Lowest energy at 2 flux quanta per cell in a hexagonal lattice with plane group p3m1

A spinless charge in the infinite plane has H = (−i∇ − A)² + V, with

V = −0.1 C₁ + 0.1 C₂
C₁ = cos(2x − y) + cos(x − 2y) + cos(x + y)
C₂ = sin 2x − sin 2y − sin(2x − 2y)

The coordinates are the phases bᵢ·r of the cell's reciprocal basis, so ∇² = ∂x² + ∂x∂y + ∂y², with energies in units of ħ²b₁²/2m. Reciprocal vectors G = (h, j) have integer entries, and |G|² = h² + hj + j². Lengths are in units of 1/b₁. The field B = curl A is uniform, and B times the cell's area is 2π × 2. Bound the bottom E₀ of the spectrum.

Bounds are rounded outwards (lower ones down, upper ones up) unless marked ≈, and the factors exp(−X/2) and √(1 − exp(−X)) below are rounded up. Percentages come from the printed numbers.

The cell's area is 4π²/√0.75, so B ≈ 0.2756644, and without V the Landau levels are (2n + 1)B. Term by term V ≥ −(0.1×3 + 0.1×3) = −0.6, and subdividing the cell proves V ≥ v = −0.56. Hence E₀ ≥ B + v ≥ −0.2844. By the diamagnetic inequality, E₀ is also at least its value with no field, which plane waves put above −0.0090. To mix the two, let K = (−i∇ − A)² ≥ B and write H = 0.7K + (0.3K + V). The bracket is at least the bottom of −0.3∇² + V, which plane waves put above −0.0343. So E₀ ≥ 0.7B − 0.0343 ≥ 0.1586, better than either.

Let P project on the lowest Landau level. It turns a wave exp(iG·r) into exp(−X/2) times a unitary, with X = |G|²/2B. These are the waves of V and V²:

wave | G² | sum of coefficients' sizes ≤ | X | exp(−X/2) ≤
C₁ | 3 | 3 | 5.44 | 0.066
C₂ | 4 | 3 | 7.26 | 0.027
C₃ = sin x − sin y − sin(x − y) | 1 | 3 | 1.814 | 0.404
C₄ = cos 2x + cos 2y + cos(2x − 2y) | 4 | 3 | 7.26 | 0.027
C₅ = sin(3x − 2y) − sin(3x − y) + sin(2x − 3y) − sin(2x + y) − sin(x − 3y) + sin(x + 2y) | 7 | 6 | 12.7 | 0.002
C₆ = cos 3x + cos 3y + cos(3x − 3y) | 9 | 3 | 16.3 | 0.001
C₇ = cos(4x − 2y) + cos(2x − 4y) + cos(2x + 2y) | 12 | 3 | 21.8 | 0.001
C₈ = sin(4x − 3y) − sin(4x − y) + sin(3x − 4y) − sin(3x + y) − sin(x − 4y) + sin(x + 3y) | 13 | 6 | 23.6 | 0.001
C₉ = cos 4x + cos 4y + cos(4x − 4y) | 16 | 3 | 29.0 | 0.001

So ‖PVP‖ ≤ 0.3×0.066 + 0.3×0.027 = 0.0279. Each wave leaks out of the level with amplitude √(1 − exp(−X)), so the squared coupling to higher levels is at most (0.3×0.998 + 0.3×1)² ≤ 0.3593. It's also at most ‖PV²P‖, and
V² = 0.03 + 0.01 C₁ + 0.02 C₃ − 0.01 C₄ − 0.01 C₅ + 0.01 C₆ + 0.015 C₇ + 0.01 C₈ − 0.005 C₉
makes that at most 0.03 + 0.03×0.066 + 0.06×0.404 + 0.03×0.027 + 0.06×0.002 + 0.03×0.001 + 0.045×0.001 + 0.06×0.001 + 0.015×0.001 ≤ 0.0573. The two blocks of H are at least B − 0.0279 ≥ 0.24776 and 3B + v ≥ 0.26699. The 2×2 matrix with that diagonal and squared coupling 0.0573 gives E₀ ≥ 0.0178, which is no improvement. From above, the level's Gaussian state damps each wave by exp(−X). Centred at (2/3, 4/3)π, where C₁ ≈ 3.00 and C₂ ≈ −2.60, it gives E₀ ≤ 0.2742.

The unitaries for (1, 0) and (0, 1) commute up to exp(±2πi × 1/2), so they reduce to 2×2 clock and shift matrices, times phases exp(iθ₁) and exp(iθ₂). Now let P keep N levels. At each θ, Ritz's method gives an upper bound. Any E < (2N + 1)B + v is a lower one if no eigenvalue falls below it on subtracting [PV²P − (PVP)²]/[(2N + 1)B + v − E] (Schur). The best state's energy is stationary in θ, so a grid of half-spacing δ misses it by at most ½Σ|V(G)|(|h| + |j|)²δ² ≈ 2.30δ², an allowance that the lower bounds include.

N | (2N + 1)B + v | E₀ ≥ | E₀ ≤ | width/(B − E₀) | allowance for θ | time
1 | 0.27 | 0.0583 | 0.2574 | 807% | 0.0019 | 1.6 s
2 | 0.82 | 0.1995 | 0.2574 | 235% | 0.00022 | 2.9 s
4 | 1.92 | 0.2427 | 0.2568 | 57% | 0.0019 | 1.5 s
8 | 4.13 | 0.2502 | 0.2524 | 8.9% | 2.4×10⁻⁵ | 2.2 s
32 | 17.36 | 0.250957 | 0.250982 | 0.10% | 2.4×10⁻⁵ | 11 s

So 0.250957 ≤ E₀ ≤ 0.250982, and the lattice lowers the energy by between 0.024682 and 0.024708. The table's percentages take B − E₀ as 0.024682. At other fields:

flux quanta | B | E₀ | B − E₀
0 | 0 | [−0.0090, −0.0089] | [0.0089, 0.0090]
1 | 0.13783 | [0.1184, 0.1265] | [0.0113, 0.0195]
2 | 0.2756644 | [0.250957, 0.250982] | [0.024682, 0.024708]
4 | 0.55133 | [0.4958, 0.4964] | [0.0549, 0.0556]